A one-dimensional cluster A₃BC with contact forces

The real line holds three bosons A of mass 1, one particle B of mass 2 and one particle C of mass 4. H = Σpᵢ²/2mᵢ + Σgᵢⱼδ(xᵢ − xⱼ) over ten pairs (ħ = 1), where g(AA) = −2, g(AB) = −1, g(AC) = −3 and g(BC) = −2. Is A₃BC stable, and where is the bottom E of its spectrum?

Decimal bounds, including those on the margin of stability, are rounded outwards (lower ones down, upper ones up). Percentages come from the printed bounds.

A pair of reduced mass μ has the cusp exp(−κ|x|), with κ = −μg: κ(AA) = 2 × 1/2 = 1, κ(AB) = 1 × 2/3 = 2/3, κ(AC) = 3 × 4/5 = 12/5 and κ(BC) = 2 × 4/3 = 8/3. So A₂ is bound at −½ × 1 × 2 = −1, AB is bound at −½ × 2/3 × 1 = −1/3, AC is bound at −½ × 12/5 × 3 = −18/5 and BC is bound at −½ × 8/3 × 2 = −8/3.

Hall–Post: the internal kinetic energy is the sum of the pairs' relative ones with weights (mᵢ + mⱼ)/9, and each weight divides that pair's energy. That gives E ≥ −3 × 1/(2/9) − 3 × (1/3)/(1/3) − 3 × (18/5)/(5/9) − (8/3)/(2/3) = −1997/50 = −39.9400.

Barta: E is at least the least Hψ/ψ of any positive ψ. The product ψ of the ten cusps cancels every δ, and decays in each gap at the rate a = Σκ of the pairs spanning it. With vᵢ = −∂ᵢ ln ψ/mᵢ, the ten orderings up to reflection have
ordering | a | v | Hψ/ψ = −Σ½mv² | probability, rounded to sum to 1
AAABC | 76/15, 122/15, 46/5, 148/15 | −76/15, −46/15, −16/15, −1/3, 37/15 | −2279/75 | 0.0639
AAACB | 76/15, 122/15, 46/5, 14/3 | −76/15, −46/15, −16/15, 17/15, 7/3 | −653/25 | 0.1352
AABAC | 76/15, 122/15, 152/15, 148/15 | −76/15, −46/15, −1, 4/15, 37/15 | −6917/225 | 0.0581
AABCA | 76/15, 122/15, 152/15, 76/15 | −76/15, −46/15, −1, 19/15, 76/15 | −7781/225 | 0.1130
AACAB | 76/15, 122/15, 42/5, 14/3 | −76/15, −46/15, −1/15, 56/15, 7/3 | −749/25 | 0.1480
AACBA | 76/15, 122/15, 42/5, 76/15 | −76/15, −46/15, −1/15, 5/3, 76/15 | −829/25 | 0.1364
ABAAC | 76/15, 42/5, 152/15, 148/15 | −76/15, −5/3, −26/15, 4/15, 37/15 | −733/25 | 0.0562
ABACA | 76/15, 42/5, 152/15, 76/15 | −76/15, −5/3, −26/15, 19/15, 76/15 | −829/25 | 0.1094
ACAAB | 76/15, 152/15, 42/5, 14/3 | −76/15, −19/15, 26/15, 56/15, 7/3 | −749/25 | 0.1188
BAAAC | 14/3, 42/5, 152/15, 148/15 | −7/3, −56/15, −26/15, 4/15, 37/15 | −653/25 | 0.0610
The least value, in AABCA, proves E ≥ −7781/225 ≥ −34.5823. The probabilities go as 1/Πa, and averaging with their unrounded values gives E ≤ −30.5523.

The v need not be a gradient. Squaring ∂ᵢ + mᵢvᵢ proves E ≥ −max Σ½mv² whenever the separation speeds of two neighbours, before and after their exchange, add up to at least −2g: 4 for AA, 2 for AB, 6 for AC and 4 for BC. The optimum rounds to this, with v reversed and negated in mirror images.
ordering | v | Σ½mv²
AAABC | −5.16, −3.16, −1.16, −0.09, 2.42 | 30.6993
AAACB | −5.35, −3.35, −1.35, 1.18, 2.67 | 30.74745
AABAC | −5.01, −3.01, −0.99, −0.06, 2.52 | 30.7628
AABCA | −4.87, −2.87, −0.93, 1.23, 4.65 | 30.67885
AACAB | −5.14, −3.14, −0.08, 3.39, 2.6 | 30.65845
AACBA | −5, −3, −0.05, 1.79, 4.58 | 30.6973
ABAAC | −4.85, −1.88, −1.9, 0.1, 2.6 | 30.62565
ABACA | −4.69, −1.8, −1.74, 1.31, 4.81 | 30.7521
ACAAB | −4.95, −1.38, 1.56, 3.56, 2.67 | 30.74255
BAAAC | −2.77, −3.74, −1.74, 0.26, 2.69 | 30.6865
In AACBA, for instance, AA has 2 × 2 = 4, AC has 2.95 + 3.05 = 6 with ACABA, CB has 1.84 + 2.16 = 4 with AABCA and BA has 2.79 − 0.79 = 2 with AACAB. Hence E ≥ −30.7628.

For an upper bound, let the rate in a gap depend freely on the two groups that it separates: a = 4.9 for A–A₂BC, 5.1 for B–A₃C, 10.1 for C–A₃B, 8.1 for A₂–ABC, 8.5 for AB–A₂C, 10.2 for AC–A₂B and 9.5 for BC–A₃.
ordering | probability | v | Σ½mv² | contacts Σga
AAABC | 0.0638 | −4.9, −3.2, −1.4, −0.3, 2.525 | 30.95 | −9.8 − 16.2 − 9.5 − 20.2 = −55.7
AAACB | 0.1263 | −4.9, −3.2, −1.4, 1.1, 2.55 | 27.03 | −9.8 − 16.2 − 28.5 − 10.2 = −64.7
AABAC | 0.0594 | −4.9, −3.2, −1.05, 0.1, 2.525 | 30.98 | −9.8 − 8.1 − 10.2 − 30.3 = −58.4
AABCA | 0.1225 | −4.9, −3.2, −1.05, 1.325, 4.9 | 33.74 | −9.8 − 8.1 − 20.4 − 14.7 = −53
AACAB | 0.1412 | −4.9, −3.2, −0.1, 3.4, 2.55 | 29.43 | −9.8 − 24.3 − 25.5 − 5.1 = −64.7
AACBA | 0.1470 | −4.9, −3.2, −0.1, 1.8, 4.9 | 32.39 | −9.8 − 24.3 − 17 − 4.9 = −56
ABAAC | 0.0566 | −4.9, −1.8, −1.7, 0.1, 2.525 | 29.45 | −4.9 − 8.5 − 20.4 − 30.3 = −64.1
ABACA | 0.1167 | −4.9, −1.8, −1.7, 1.325, 4.9 | 32.21 | −4.9 − 8.5 − 30.6 − 14.7 = −58.7
ACAAB | 0.1121 | −4.9, −1.325, 1.7, 3.4, 2.55 | 29.24 | −14.7 − 30.6 − 17 − 5.1 = −67.4
BAAAC | 0.0544 | −2.55, −3.4, −1.7, 0.1, 2.525 | 26.48 | −5.1 − 17 − 20.4 − 30.3 = −72.8
The unrounded entries give E ≤ −30.6271, and sums of 3, 8 and 24 such functions, with identical particles told apart and then symmetrized, give −30.6411, −30.6567 and −30.6605 (2.3 s).

Against E ≤ −30.6605, relative gaps are 30% for Hall–Post, 13% for Barta and 0.15% for the unrounded v, whose bound is −30.7066 (30 ms). Uncertified, the optimum's multipliers (and the trial state) give probability 0.154 (0.150) to AACBA, 0.136 (0.138) to AACAB and 0.132 (0.126) to AABCA, the trial state's three likeliest orderings, while ⟨δ⟩ is 2.49 (2.47) for AA, 2.45 (2.44) for AB, 3.51 (3.51) for AC and 3.76 (3.77) for BC.

The same bound on the fragments gives thresholds of at least −21.5667 for B + A₃C, at least −16.9341 for A + A₂BC, at least −10.7902 for AB + A₂C, at least −8.9188 for A₂ + ABC, −20/3 for BC + A₃, at least −6.5009 for C + A₃B and at least −5.7672 for AC + A₂B. So A₃BC is stable, by at least 9.0938, or about 30% of |E|.